Cutting a 12-site piece of the triangular lattice into fragments: lower bounds in the attractive Hubbard model

The sites, with one orbital each, lie on a triangular grid:

   1   2
 3   4   5   6
       7   8   9  10
    11          12

The 19 nearest-neighbour bonds are 1–2, 3–4–5–6, 7–8–9–10, 1–3, 1–4, 2–4, 2–5, 4–7, 5–7, 5–8, 6–8, 6–9, 7–11, 9–12 and 10–12. The Hamiltonian is H = −t Σ hᵢⱼ + U Σ nᵢ↑nᵢ↓, where hᵢⱼ = Σσ (c†ᵢσ cⱼσ + h.c.) hops along a bond. Here t = −1 and U = −4, so energies are in units of |t|.

We bound E₀, the lowest energy of this finite lattice model with 12 electrons, using interacting pieces of at most six sites.

Bounds are rounded outwards (lower ones down, upper ones up, after a tiny safety margin that can shift even round values). Gaps and percentages come from the printed numbers.

From above, the best determinant found gives −31.583 and a Lanczos vector of spin 0 over 853,776 determinants gives E₀ ≤ −33.152, with a hopping energy of −14.7. For a lower bound, put xᵢ = nᵢ − 1 and qᵢ = xᵢ²/2. Since Σxᵢ = 0, the on-site terms equal −4Σqᵢ, and any multiple μΣxᵢ can be subtracted. If H is cut into pieces, E₀ is at least the sum of their lowest eigenvalues, each taken over all electron numbers N and spins S (Anderson's bound).

Start with the bonds. Each term is shared equally among those of the 19 pieces that contain it. Here μ = 0. Like pieces share a row.

piece | how many | N, S | energy ≥
h₁₂ − (4/3)(q₁ + q₂) | 1 | 2, 0 | −2.77486
h₁₃ − (4/3)q₁ − 2q₃ | 1 | 2, 0 | −3.00001
h₁₄ − (4/3)q₁ − 0.8q₄ | 4 | 2, 0 | −2.60323
h₃₄ − 2q₃ − 0.8q₄ | 1 | 2, 0 | −2.81897
h₄₅ − 0.8(q₄ + q₅) | 1 | 2, 0 | −2.43961
h₄₇ − 0.8q₄ − q₇ | 3 | 2, 0 | −2.50001
h₆₈ − (4/3)q₆ − q₈ | 2 | 2, 0 | −2.66667
h₇₈ − (q₇ + q₈) | 2 | 2, 0 | −2.56156
h₇,₁₁ − q₇ − 4q₁₁ | 1 | 2, 0 | −3.60850
h₉,₁₀ − q₉ − 2q₁₀ | 2 | 2, 0 | −2.88601
h₁₀,₁₂ − 2(q₁₀ + q₁₂) | 1 | 2, 0 | −3.23607

So E₀ ≥ −2.77486 − 3.00001 − 4×2.60323 − 2.81897 − 2.43961 − 3×2.50001 − 2×2.66667 − 2×2.56156 − 3.60850 − 2×2.88601 − 3.23607 = −52.01945. The pieces' ground states disagree: ⟨q₇⟩ is 0.305 in {4, 7} but 0.383 in {7, 11} (the symmetry-averaged trial state has 0.367). Moving a little of a term to the piece where it contributes the higher energy raises the sum.

The next table tunes the shares, then adds a free-electron piece that spans the whole graph (its minimum is −Σ|one-electron levels|), and then lets overlapping pieces trade terms Sᵢ·Sⱼ, xᵢxⱼ and longer hops that cancel in the sum. Each entry has its own tuned μ. A piece that lies inside a larger one is dropped. A linking piece is a bond that those rings miss, with its neighbours if that makes at most six.

pieces | how many | sites in each | equal | tuned | free piece | trades | gap/hopping energy | seconds
bonds | 19 | 2 | −52.02 | −51.85 | −39.18 | −39.18 | 41% | 3.0
stars (a site and its neighbours) | 5 | 5–6 | −35.68 | −34.11 | −34.11 | −33.97 | 5.6% | 11
connected triples | 34 | 3 | −42.54 | −38.65 | −36.82 | −36.66 | 24% | 9.7
connected sets of four | 60 | 4 | −41.43 | −35.39 | −35.32 | −35.07 | 13% | 130
fused triangles (joined in pairs where they share a bond) with linking pieces | 7 | 3–5 | −37.12 | −35.33 | −35.26 | −35.13 | 13% | 2.7

For the stars, the three steps remove 62%, 0% and 6% of the equal shares' gap.

Here is a whole certificate on the stars, with the shares from the column “tuned” rounded. Here μ = −0.34. A piece's slack is its mean in the trial state less its bound.

piece | copies | N, S | energy ≥ | slack
h₁₂ + h₁₃ + h₁₄ + h₃₄ + 0.99h₂₄ + 0.64h₂₅ + 0.54h₄₅ + 0.42h₄₇ + 0.01h₅₇ − 4(q₁ + q₃) − 3.87q₂ − 3.92q₄ − 0.22q₅ + 0.18q₇ + 0.34(x₁ + x₃) + 0.37x₂ + 0.38x₄ + 0.14x₅ − 0.06x₇ | 1 | 7, 1/2 | −11.191 | 0.147
0.01h₂₄ + 0.36h₂₅ + 0.4(h₄₅ + h₅₆) + 0.14h₄₇ + 0.55h₅₇ + 0.43h₅₈ + 0.12h₆₈ + 0.24h₇₈ − 0.13q₂ − 0.07q₄ − 3.27q₅ − 0.26q₆ − 1.01q₇ − 0.64q₈ − 0.03(x₂ + x₄) + 0.04x₅ − 0.04x₆ + 0.08x₇ + 0.03x₈ | 1 | 8, 0 | −4.049 | 0.228
0.06h₄₅ + 0.44h₄₇ + 0.35h₅₇ + 0.07h₅₈ + 0.39h₇₈ + h₇,₁₁ − 0.01q₄ − 0.14q₅ − 3.3q₇ − 4q₁₁ − 0.01x₄ + 0.11x₅ + 0.37x₇ + 0.01x₈ + 0.34x₁₁ | 1 | 2, 0 | −5.213 | 0.238
0.6h₅₆ + 0.09h₅₇ + 0.5h₅₈ + 0.89h₆₈ + 0.59h₆₉ + 0.37h₇₈ + 0.66h₈₉ − 0.37q₅ − 3.47q₆ + 0.13q₇ − 3.41q₈ − 0.63q₉ + 0.05x₅ + 0.4x₆ − 0.05x₇ + 0.32x₈ + 0.04x₉ | 1 | 6, 0 | −5.847 | 0.269
−0.01h₆₈ + 0.41h₆₉ + 0.34h₈₉ + h₉,₁₀ + h₉,₁₂ + h₁₀,₁₂ − 0.27q₆ + 0.05q₈ − 3.37q₉ − 4(q₁₀ + q₁₂) − 0.02(x₆ + x₈) + 0.3x₉ + 0.34(x₁₀ + x₁₂) | 1 | 5, 1/2 | −7.823 | 0.088

So E₀ ≥ −11.191 − 4.049 − 5.213 − 5.847 − 7.823 = −34.123. The slacks add up to 0.970, which is this certificate's gap up to rounding, and 28% of that lies in the piece on {5, 6, 7, 8, 9}. The best entry in the table of all the cuts gives −33.97 ≤ E₀ ≤ −33.152.